Dicke model of 50 + 4 qubits

Qubits with Pauli matrices X, Y, Z form groups of N = 50 and 4, and Σₛ sums over group s. They couple to an untruncated mode through q = a + a† and yₛ = ΣₛXᵢ/√Nₛ. In units of a's quantum,
H = a†a + 0.75Σ₁Zᵢ + 2Σ₂Zᵢ + 0.3qy₁ + 0.2qy₂.
Enclose the ground energy E over all spin sectors, and ⟨q²⟩.

Bounds and percentage ranges are rounded outwards (lower ends down, upper ends up), and product states' energies are rounded up. Gaps and percentage errors come from the printed numbers.

With |A|² = A†A, a†a = |a − a†|²/4 + q²/4 − 1/2, so the commuting coordinates x = (q, y₁, y₂) have the potential xᵀKx/4, with K = [1, 0.6, 0.4; 0.6, 0, 0; 0.4, 0, 0]. The qubits' splittings are Δ = 1.5, 4. If each group were an oscillator (Holstein–Primakoff), the squared frequencies would be the eigenvalues of diag(1, 1.5, 4)(K + diag(0, 1.5, 4)), so z³ − 19.25z² + 53.07z − 25.92 = 0 and z ≈ 0.626, 2.58, 16.0. The unrounded roots estimate E as (Σ√z − 6.5)/2 − 45.5 ≈ −45.548426. A product state with ⟨X⟩ = 0, 0, and each mode in its best Gaussian state, gives E ≤ −45.500000. Ritz's method on 2480 permutation-symmetric states about it gives E ≤ −45.548351, a gain of C ≈ 0.0484.

From below, subtract |A|²/4 for one operator A on each mode and each qubit, as if the ground state were a Gaussian in x.
For a: A = (a − a†) + 0.937q + 0.249y₁ + 0.081y₂. Its commutator leaves (0.937 − 1)/2 = −0.0315.
For a qubit of group 1: A = −icY + 1.226(X − y₁/√50) + (0.305q + 1.199y₁ − 0.004y₂)/√50. Its own X has the weight 1.226 + (1.199 − 1.226)/50 = 1.22546, so c = 1.5/1.22546 ≈ 1.22403016 makes the commutator supply 0.75Z. In the sum over the group, Σ(X − y/√N)² = N − y² and its cross terms cancel, so the group costs 50(c² + 1.226²)/4 ≤ 37.516573.
For a qubit of group 2: A = −icY + 2.002(X − y₂/√4) + (0.162q − 0.007y₁ + 1.999y₂)/√4. Its own X has the weight 2.002 + (1.999 − 2.002)/4 = 2.00125, so c = 4/2.00125 ≈ 1.9987508, and the cost is 4(c² + 2.002²)/4 ≤ 8.003009.
Let W's rows be the linear forms in x that end each A. What is left of K is
K + diag(0, 1.226², 2.002²) − WᵀW = [0.002762, 0.002126, 0.001485; 0.002126, 0.003425, −0.00138; 0.001485, −0.00138, 0.005426].
That is positive semidefinite, with the nonzero pivots 0.0028, 0.0018, 0.0011, so E ≥ −0.0315 − 37.516573 − 8.003009 = −45.551082.

With more digits, and with parts of W left out:
restriction | lower bound | gap/C | time
no x in the mode's A (adiabatic) | −46.001 | 9.4 | 10 ms
W diagonal | −46.121 | 12 | 10 ms
no q in the qubits' A | −45.640 | 1.9 | 10 ms
no y in the mode's A | −45.576 | 0.57 | 10 ms
no restriction | −45.548382 | 6.4e-4 | 20 ms
The oscillator estimate is too low by 0.090% to 0.16% of C.

Re-optimized squares give H + 0.01q² ≥ −45.537012 and H − 0.002q² ≥ −45.550693. Subtracting E ≤ −45.548351 and dividing shows 1.1339 ≤ ⟨q²⟩ ≤ 1.171 in the ground state, where a's vacuum has 1.

With one thing changed, and C taken afresh in each row:
change | product state's ⟨X⟩ | its energy | oscillator estimate | E | gap/C
mode–qubit couplings × 0.25 | 0, 0 | −45.5000000 | −45.5027648 | [−45.5027653, −45.5027646] | 2.5e-4
× 0.5 | 0, 0 | −45.5000000 | −45.5112437 | [−45.5112437, −45.5112403] | 3.0e-4
× 0.75 | 0, 0 | −45.5000000 | −45.5260468 | [−45.5260355, −45.5260276] | 3.0e-4
× 1.5 | 0, 0 | −45.50000 | −45.62895 | [−45.62848, −45.62809] | 0.0030
× 2 | 0.456, 0.413 | −45.790 | unstable | [−46.130, −46.008] | 0.56
each N × 4 | 0, 0 | −182.0000000 | −182.0484257 | [−182.0484157, −182.0484071] | 1.8e-4
each N × 20 | 0, 0 | −910.000000 | −910.048426 | [−910.048450, −910.048421] | 6.0e-4